Klein–Gordon levels of a spinless particle in the exponential well, from both sides

In the continuum in three dimensions (ħ = c = 1, unit mass), (E − V)²ψ = (1 − ∇²)ψ with V = −e^(−0.4r). Bound the lowest positive E for ℓ = 0 and ℓ = 1. Errors are relative to the binding energy 1 − E.

Bounds are rounded outwards (lower ones down, upper ones up). Errors come from the printed numbers.

In each sector, and for any φ(r), completing a square gives 1 − ∇² ≥ M = 1 + φ′ + (2ℓ + 2)φ/r − φ². A solution needs (E − V)² ≥ M somewhere, and V ≤ 0, so E ≥ inf L with L = V + √M. From above, a trial energy E < 1 is at or above the level once ⟨(E − V)²⟩ ≥ 1 + ⟨p²⟩ in some state, so any reduced radial function u gives E ≤ ⟨V⟩ + √(1 + ⟨p²⟩ − ⟨V²⟩ + ⟨V⟩²). From a simple start, and with coefficients from convex optimization, each step adds the term that does best and can be rounded and proved in interval arithmetic, with near ties going to the shorter formula. A few of the others, picked by rank, are compared with it, using unrounded and uncertified optima. The tables give L at a few radii, the lower bound's error, and the time to round and prove it. Errors are measured from the middle of a validated node count's interval.

Take ℓ = 0.
1. With φ = 0.6, M = 1.2/r + 0.64 and L ≥ 0.651, tightest at r ≈ 1.5.
2. Adding r e^(−0.2r) removes 85% of the error. That gain would be 93% as large with r/(25 + r²) and 26% with r/√(25 + r²). With φ = 0.2 + 0.31r e^(−0.2r), M = 0.4/r + 0.96 + 0.93e^(−0.2r) − 0.186r e^(−0.2r) − 0.0961r²e^(−0.4r) and L ≥ 0.709, tightest at r ≈ 1.1 and 4.6.
3. Adding r/(25 + r²) removes 86% of the error. That gain would be 84% as large with r/√(4 + r²) and 38% with 1/(10 + r). With φ = 0.02 + 20r e^(−0.2r)/19 − 11.978r/(25 + r²), M = 0.04/r + 0.9996 + 60e^(−0.2r)/19 − 24r e^(−0.2r)/95 − 400r²e^(−0.4r)/361 − 35.934/(25 + r²) + 0.47912r/(25 + r²) + 11978r²e^(−0.2r)/(475(25 + r²)) − 119.516484r²/(25 + r²)² and L ≥ 0.7178, tightest at r ≈ 0.53, 1.7 and 4.9.
4. Adding r e^(−0.5r) removes 42% of the error. That gain would be 91% as large with r/(100 + r²) and 22% with e^(−2r). With φ = 0.03 + 0.9r e^(−0.2r) − 9.48r/(25 + r²) + 0.0336r e^(−0.5r), φ′ + 2φ/r = 0.06/r + 0.18(15 − r)e^(−0.2r) − 9.48(75 + r²)/(25 + r²)² + 0.0168(6 − r)e^(−0.5r) and L ≥ 0.7184, tightest at r ≈ 0.68, 2.0 and 4.2.
A node count gives 0.7192281 < E < 0.7192282.
step | L(0.4) | L(1) | L(1.9) | L(3.2) | L(5) | error | time
1 | 1.056 | 0.686 | 0.660 | 0.729 | 0.803 | 24% | 20 ms
2 | 0.802 | 0.710 | 0.717 | 0.716 | 0.710 | 3.6% | 60 ms
3 | 0.7187 | 0.7186 | 0.7181 | 0.7211 | 0.7180 | 0.51% | 0.1 s
4 | 0.72197 | 0.71883 | 0.71845 | 0.71904 | 0.72023 | 0.29% | 0.2 s
u = r e^(−0.6r) has ⟨p²⟩ = 9/25 = 0.36, ⟨V⟩ = −27/64 ≈ −0.42187 and ⟨V²⟩ = 0.216, so the root is about 1.14977 and E ≤ 0.7279 (3.1%). u = r e^(−0.775√(r² + 2.25)) has ⟨p²⟩ ≈ 0.3725655, ⟨V⟩ ≈ −0.4389377 and ⟨V²⟩ ≈ 0.2236941, so the root is about 1.1582477 and E ≤ 0.719310 (0.029%). The Schrödinger level, near 0.7453 with its rest mass, is too high by about 9.3%.

Take ℓ = 1.
1. With φ = 0.49, M = 1.96/r + 0.7599 and L ≥ 0.8695, tightest at r ≈ 2.1 and ∞.
2. Adding r/(25 + r²) removes 95% of the error. That gain would be 99% as large with r e^(−0.2r). With φ = 0.3 + 3.35r/(25 + r²), M = 1.2/r + 0.91 + 16.75/(25 + r²) − 2.01r/(25 + r²) − 17.9225r²/(25 + r²)² and L ≥ 0.9156, tightest at r ≈ 2.0 and 5.3.
3. Adding e^(−r) removes 68% of the error. That gain would be 99% as large with r/√(1 + r²). With φ = 0.386 + 2.475r/(25 + r²) − 0.28e^(−r), M = 1.544/r + 0.851004 + 12.375/(25 + r²) − 1.9107r/(25 + r²) − 1.12e^(−r)/r + 0.49616e^(−r) − 11.075625r²/(25 + r²)² + 1.386r e^(−r)/(25 + r²) − 0.0784e^(−2r) and L ≥ 0.91738, tightest at r ≈ 1.9 and 4.9.
A node count gives 0.9182303 < E < 0.9182304.
step | L(1) | L(2.2) | L(3.6) | L(5.6) | L(9) | error | time
1 | 0.9789 | 0.8701 | 0.9052 | 0.9471 | 0.9615 | 60% | 20 ms
2 | 0.9577 | 0.9161 | 0.9175 | 0.9157 | 0.9221 | 3.2% | 60 ms
3 | 0.92987 | 0.91765 | 0.91792 | 0.91760 | 0.91993 | 1.0% | 0.2 s
u = r² e^(−0.59r) has ⟨p²⟩ = 0.3481, ⟨V⟩ ≈ −0.23234 and ⟨V²⟩ ≈ 0.07518, so the root is about 1.15191 and E ≤ 0.9196 (1.7%). u = r² e^(−0.654√(r² + 2.25)) has ⟨p²⟩ ≈ 0.3553785, ⟨V⟩ ≈ −0.2376521 and ⟨V²⟩ ≈ 0.0756642, so the root is about 1.1559381 and E ≤ 0.918286 (0.068%).

Without the node counts, the best bounds above put the step from one of these levels to the next between 0.1980 and 0.1999.